Ground-state conditions on ⟨Z⟩ for the mixed-field Ising antiferromagnet on the triangle-decorated diamond lattice, J = (1, 1), g = 4, h = 5

Spins 1/2 with Pauli matrices X, Y, Z sit on the infinite diamond lattice with an extra site joined to both ends of every bond. Its 3D cell has six sites (A1, A2, B1 to B4), and A2(1,0,0) is A2 shifted by (1,0,0) cells. Each cell's twelve bonds form two symmetry classes:
class 1, J₁ = 1: A1–A2, A1–A2(1,0,0), A1–A2(0,1,0), A1–A2(0,0,−1) (original bonds, making a connected net)
class 2, J₂ = 1: A1–B1, A1–B2(0,0,−1), A1–B3, A1–B4(1,0,0), A2–B1(0,−1,0), A2–B2, A2–B3, A2–B4 (making a connected net)
H = Σ J ZᵢZⱼ − h Σ Xᵢ − g Σ Zᵢ counts each bond once, with g = 4 and h = 5. Bound m(B), the mean of ⟨Z⟩ over the B sites, from both sides, for every periodic state that has the least energy per site, e.

Bounds and ranges are rounded outwards (lower ends down, upper ends up). Widths and percentages come from the printed numbers.

Let z₁, z₂ be the means of ⟨ZZ⟩ over each class, x(A), x(B) those of ⟨X⟩ over each letter's sites and m(A), m(B) those of ⟨Z⟩ over each letter's sites. Then e = (2/3)z₁ + (4/3)z₂ − (5/3)x(A) − (10/3)x(B) − (4/3)m(A) − (8/3)m(B). A ground state is stationary, ⟨[H, O]⟩ = 0 for any local O. It is also stable, ⟨P†[H, P]⟩ ≥ 0, as no local operator P can lower its energy (Bratteli–Kishimoto–Robinson). Both conditions are linear in the state, so they survive averaging over symmetries.

Call B1 site 0 and its neighbours A1, A2(0,1,0) sites 1 to 2. Then
  [H, Z₀]/2i = 5Y₀
  [H, Y₀]/2i = 4X₀ − 5Z₀ − X₀Z₁ − X₀Z₂
For P = aZ₀ + ibY₀, stability reads a²(5x(B)) + 2ab(5) + b²(4m(B) + 5x(B) − 2z₂) ≥ 0 for all real a and b. In particular a = ±b gives 10x(B) + 4m(B) − 2z₂ + 10 ≥ 0 and 10x(B) + 4m(B) − 2z₂ − 10 ≥ 0.
Stationarity of Y₀Z₁, with equivalent strings merged, is
  −x(B) + 4⟨X₀Z₁⟩ + 5⟨Y₀Y₁⟩ − 5z₂ − ⟨X₀Z₁Z₂⟩ = 0.

Any state bounds e from above. These repeat a unit along the given cell vectors, perhaps with commuting or disjoint gates on top, so that interval arithmetic can evaluate them on the infinite lattice.
optimized unit | repeated by | e ≤
six unentangled spins | (1,0,0) (0,1,0) (0,0,1) | −5.9809
six spins with 12 commuting gates exp(−iθSᶻSᶻ), one a bond, in local axes | (1,0,0) (0,1,0) (0,0,1) | −6.0423
one 16-site and two 1-site clusters | (1,0,0) (1,−1,1) (0,1,2) | −6.0187
one 16-site and two 1-site clusters joined by three 4-site gates | (1,0,0) (1,−1,1) (0,1,2) | −6.0369

The matrix ⟨P†Q⟩ over any list of operators is positive semidefinite in every state. A ground state averaged over symmetries keeps its energy, so entries can be equated under translations and 48 point operations, and many vanish or coincide by spin symmetries and time reversal. Optimizing over the remaining entries, or moments, is a semidefinite program, whose dual certificate is verified in interval arithmetic. Lists are centred on A1 and B1, with 1 included, and reach is the sum of an operator's sites' distances from the centre, in bonds. This positivity uses X, Y, Z to reach 2 (99+45); H's own bond strings to reach 3 (36+15); other Pauli strings on bonds to reach 2 (96+24). Stability uses X, Y, Z to reach 1 (27+9); bond strings to reach 1 (72+18). The equations come from those short products O of two listed operators whose commutator needs no new moment. Each row minimizes and maximizes m(B), and also e where no trial energy is assumed.
row | constraints | moments | equations | m(B) | width, of the possible 2 | e | seconds for m(B)
1 | positivity, and e at most the unentangled state's | 556 | 0 | 0.418 to 0.718 | 15% | ≥ −6.0454 | 2
2 | positivity, and e at most the best trial state's | 556 | 0 | 0.545 to 0.611 | 3.3% | ≥ −6.0454 | 2
3 | positivity and stationarity, with no trial state | 556 | 46 | −0.757 to 0.633 | 70% | −6.0454 to 7.5754 | 2
4 | row 3, and stability for P on one site | 556 | 46 | 0.573 to 0.583 | 0.50% | −6.0453 to −5.9811 | 3
5 | row 3, and stability for sums of one-site operators | 556 | 46 | 0.578 to 0.580 | 0.10% | −6.0453 to −6.0387 | 3
6 | row 5, with bond strings in those sums | 696 | 70 | 0.578 to 0.579 | 0.050% | −6.0453 to −6.0438 | 5
7 | row 6 without stationarity | 696 | 0 | 0.578 to 0.580 | 0.10% | −6.0454 to −6.0433 | 11
8 | row 6, and e at most the best trial state's | 696 | 70 | 0.578 to 0.579 | 0.050% | ≥ −6.0453 | 5
9 | row 8 with longer lists | 2210 | 257 | 0.578 to 0.579* | 0.050% | ≥ −6.0453 | 36

A * marks a valid bound from a solve that stopped short. A row inherits any bound of a row whose constraints it includes, where that is tighter than its own solve gave. Row 9 takes H's own bond strings to reach 6 (156+81) for positivity and X, Y, Z to reach 2 (99+45) for stability. The trial energy alone (row 2) leaves a window of 0.066, stability and stationarity alone (row 6) leave 0.001, and together (row 8) they leave 0.001. With no wavefunction at all, the conditions prove e ≤ −6.0438, which beats every trial state here.

The rows' certificates aren't printed. Row 4 gives the best lower bound on e, and row 6 the best upper one. So −6.0453 ≤ e ≤ −6.0438.
The result is 0.578 ≤ m(B) ≤ 0.579, from row 6. The unentangled state has 0.588, which is ruled out, and the best trial state has 0.579. Row 8 also bounds other symmetry-averaged means:
mean | proved range
z₁ | −0.065 to −0.054
z₂ | 0.049 to 0.050
x(A) | 0.957 to 0.961
ZZ on A1–B2 (2 steps apart) | 0.104 to 0.107
ZZ on A1–A1(1,0,0) (2 steps apart) | 0.033 to 0.055
ZZ on A1–A2(1,1,0) (3 steps apart) | −0.005 to 0.050

At other fields, row 6 needs no trial state to give:
h | m(B) | e | width of e's range, relative to its lower end
2 | 0.871 to 0.888 | −3.8314 to −3.7355 | 2.5%
3 | 0.764 to 0.773 | −4.4417 to −4.4250 | 0.38%
4 | 0.663 to 0.666 | −5.2091 to −5.2051 | 0.077%
6 | 0.509 to 0.510 | −6.9224 to −6.9214 | 0.014%
7 | 0.453 to 0.454 | −7.8264 to −7.8258 | 0.0077%
9 | 0.370 to 0.371 | −9.6862 to −9.6856 | 0.0062%